Free energy of the spin-½ Kitaev–Heisenberg model on the honeycomb lattice at T = 6

The infinite honeycomb lattice has sites A and B in each cell (x,y). With a bare letter meaning cell 0, the bonds of type 1 are the translates of A–B; those of type 2 are the translates of A–B(−1,0); those of type 3 are the translates of A–B(0,−1). Each site has Pauli matrices X, Y, Z, and H is the sum of −2 XᵢXⱼ + YᵢYⱼ + ZᵢZⱼ over bonds of type 1, XᵢXⱼ − 2 YᵢYⱼ + ZᵢZⱼ over bonds of type 2 and XᵢXⱼ + YᵢYⱼ − 2 ZᵢZⱼ over bonds of type 3. Bound f = −T ln tr e^(−H/T) per site.

Bounds are rounded outwards (lower ones down, upper ones up). Gaps and their scale Δ come from the printed numbers, and Δ is rounded up.

Cover the lattice with copies of a tile of N sites. The product of their Gibbs states gives Nf ≤ −T ln tr e^(−H_tile/T) + ⟨cut bonds⟩ (Gibbs–Bogoliubov). For a lower bound, put bonds related by H's symmetries in one class, and divide each coupling in the tile by the share of its class that the tiles keep. H is then the mean of that tiling's symmetric images, and as f is concave in H, Nf is at least the scaled tile's free energy.

The tile 1 = A, 2 = B has these levels.
even number of ↓: on ↑↑, ↓↓, [1, −3; −3, 1] gives −2, 4
odd number of ↓: on ↑↓, ↓↑, [−1, −1; −1, −1] gives −2, 0
The trace is 2e^(1/3) + 1 + e^(−2/3) ≈ 4.3046, and the cut bonds average zero, so f ≤ −4.3790. Scaling 1–2 by 3 makes the trace 2e^(1) + 1 + e^(−2) ≈ 6.572, so f ≥ −5.6485.

The tile 1 = B(0,−1), 2 = A, 3 = B, 4 = A(0,1), repeated by (1,0) and (0,2), has these levels.
even number of ↓: the characteristic polynomial has the factor E⁴ − 60E² − 144E + 144, and the levels are −5.181, −1 − √17, −4.225, −4, 0.761, −1 + √17, 6, 8.645
odd number of ↓: −4, −1 − √5, 1 − √13, 2 − 2√2, 0, −1 + √5, 1 + √13, 2 + 2√2
With them unrounded, the trace is e^(0.86) + e^(0.85) + e^(0.70) + 2e^(2/3) + e^(0.54) + … ≈ 19.849, so f ≤ −4.4822. Scaling 1–2, 2–3, 3–4 by 2 makes the trace e^(1.73) + e^(1.71) + e^(1.41) + 2e^(4/3) + e^(1.08) + … ≈ 32.856, so f ≥ −5.2383.

These are the bounds from the most compact tiles found, with times that leave out that search.
N | bonds kept | f ≥ | f ≤ | time
2 | 1 of 3 | −5.6485 | −4.3790 | <0.01 s
4 | 3 of 6 | −5.2383 | −4.4822 | <0.01 s
6 | 6 of 9 | −5.0300 | −4.5857 | 0.01 s
10 | 11 of 15 | −4.9628 | −4.6247 | 0.5 s

Now order the sites by y, then x, then letter. Give each a shield, a few earlier sites, and let h be its bonds to earlier sites. By strong subadditivity, f is at least the mean over sites of ⟨h⟩ − T[S(site and shield) − S(shield)]. Each term alone is at least −T ln λmax(R), where R is e^(−h/T) traced over the site.
A has the earlier neighbours B(−1,0), B(0,−1), and R has eigenvalues 2.063, 2.357 (×2), 2.467. Its shield then grows by B(1,−1), B(2,−1), B(3,−1).
B has the earlier neighbour A, and R = 2.152. Its shield then grows by B(1,−1), B(−1,0), B(2,−1), B(3,−1).
So −3 ln(2.467 × 2.152) gives f ≥ −5.01. The Markov entropy decomposition instead minimizes that mean over density matrices that agree wherever their images under H's symmetries overlap, with shields grown to k sites. Its gap to the best tiling's f ≤ −4.6247 is given relative to Δ = 0.647, the most that the best lower bound lets f lie below −T ln 2.
k | unknown averages | f ≥ | gap/Δ | time
1 | 4 | −4.8792 | 39% | 0.07 s
2 | 6 | −4.8181 | 30% | 0.06 s
3 | 29 | −4.8060 | 28% | 0.1 s
4 | 184 | −4.8056 | 28% | 0.5 s
5 | 865 | −4.8056 | 28% | 5 s

These are some uncertified averages in the density matrices that attain those bounds, with a dash where none of them holds the sites.
average | k = 1 | k = 2 | k = 5
⟨XX⟩ on A, B | 0.282 | 0.289 | 0.283
⟨YY⟩ on A, B | −0.155 | −0.118 | −0.111
⟨XX⟩ on B(−1,0), B(0,−1) | 0.220 | 0.081 | 0.021
⟨XX⟩ on A, B(1,−1) | – | 0.194 | 0.012

For comparison, the high-temperature series −T ln 2 − (9/2)T⁻¹ + 3T⁻² + (63/4)T⁻³ is no bound. It is set beside the bounds on f here.
T | k = 4 ≥ | tiles ≤ | series
24 | −16.818 | −16.768 | −16.817
12 | −8.669 | −8.573 | −8.663
6 | −4.806 | −4.624 | −4.753
3 | −3.158 | −2.836 | −2.663
3/2 | −2.575 | −2.091 | 1.960